A renormalized lower bound for the spin-1 XYZ chain with rhombic anisotropy and a field along z

Each site n ∈ ℤ has a spin Sₙ of length 1 (ħ = 1), and

H = Σₙ [−SˣₙSˣₙ₊₁ − 0.5 [SʸₙSʸₙ₊₁ + (Sˣₙ)² − (Sʸₙ)²] − 0.2 SᶻₙSᶻₙ₊₁ − 1.5 Sᶻₙ].

Bound the ground-state energy per site, e, by consistent marginals that a matrix-product tensor compresses.

Bounds are rounded outwards (lower ones down, upper ones up). Gaps come from the printed numbers.

Take the matrix-product state with A(+) = [[25, 0], [0, 13]], A(0) = [[0, 11], [11, 0]] and A(−) = [[5, 0], [0, 4]]. On the entries 11, 12, 22 of a symmetric M, its transfer map M → ΣAMAᵀ is [[650, 0, 121], [0, 466, 0], [121, 0, 185]], with leading eigenvalue 679.60. Contracting with the fixed point [[0.803, 0], [0, 0.197]] (shown rounded) on both sides gives ⟨SˣₙSˣₙ₊₁⟩ = 0.2884, ⟨SʸₙSʸₙ₊₁⟩ = −0.0783, ⟨SᶻₙSᶻₙ₊₁⟩ = 0.7383, ⟨(Sˣₙ)² − (Sʸₙ)²⟩ = 0.3557 and ⟨Sᶻₙ⟩ = 0.8457, so e ≤ −1.8433. Bond dimension χ = 32 gives e ≤ −1.84419. The best product state found has −1.81853, which puts the correlation energy at about 0.02566. Gaps to −1.84419, in brackets below, are fractions of that.

Minimizing the energy over density matrices of a window whose left and right marginals agree gives e ≥ −1.906 on 2 sites (241%), −1.874 on 3 (116%), −1.861 on 4 (66%) and −1.8539 on 5 (38%), the last in 1 s.

Beyond four sites, keep only ω = (1⊗W⊗1)ρ(1⊗W⊗1)ᵀ, of side 9χ², where W sends the inner spins to the product of their matrices: ++ → [[625, 0], [0, 169]], +0 → [[0, 275], [143, 0]], +− → [[125, 0], [0, 52]], 0+ → [[0, 143], [275, 0]], 00 → [[121, 0], [0, 121]], 0− → [[0, 44], [55, 0]], −+ → [[125, 0], [0, 52]], −0 → [[0, 55], [44, 0]], −− → [[25, 0], [0, 16]], and so on. If R and L multiply in one more spin's matrix on the right and on the left, the next length's ω′ ⪰ 0 has tr_right ω′ = (1⊗R)ω(1⊗R)ᵀ and tr_left ω′ = (L⊗1)ω(L⊗1)ᵀ. The state is also averaged over the rotation by π about z, which the four-site ρ must respect. The true state meets all these conditions whatever the tensor, so each entry below is a lower bound on e. A column ends when it stalls, closes the gap or reaches a preset length.

sites | side of ρ | the tensor above | a χ = 3 tensor with energy −1.84395
6 | 729 | −1.8505 (25%), 0.2 s | −1.8505 (25%), 2 s
8 | 6561 | −1.8472 (12%), 0.4 s | −1.8472 (12%), 4 s
12 | 3¹² | −1.84509 (3.5%), 0.8 s | −1.84507 (3.4%), 9 s
16 | 3¹⁶ | −1.84457 (1.5%), 1 s | −1.84454 (1.4%), 14 s
24 | 3²⁴ | −1.84437 (0.70%), 2 s | −1.84432 (0.51%), 26 s
32 | 3³² | −1.84435 (0.62%), 3 s | not run

Compression leaves a gap of 0.00013 at best in this table, 75 times smaller than the 0.00971 of five full sites. A random χ = 2 tensor gives −1.8500 (23%) on 12 sites. Altogether −1.84432 ≤ e ≤ −1.84419. The lower bound comes from the table's entry for 24 sites and χ = 3, and the upper from the state with χ = 32, by separate certificates that are not printed.

uncertified mean | optimum on 24 sites, χ = 3 | a trial state of large χ
SˣₙSˣₙ₊₁ | 0.2935 | 0.2912
SʸₙSʸₙ₊₁ | −0.0767 | −0.0770
SᶻₙSᶻₙ₊₁ | 0.7340 | 0.7361
(Sˣₙ)² − (Sʸₙ)² | 0.3595 | 0.3592
Sᶻₙ | 0.8418 | 0.8431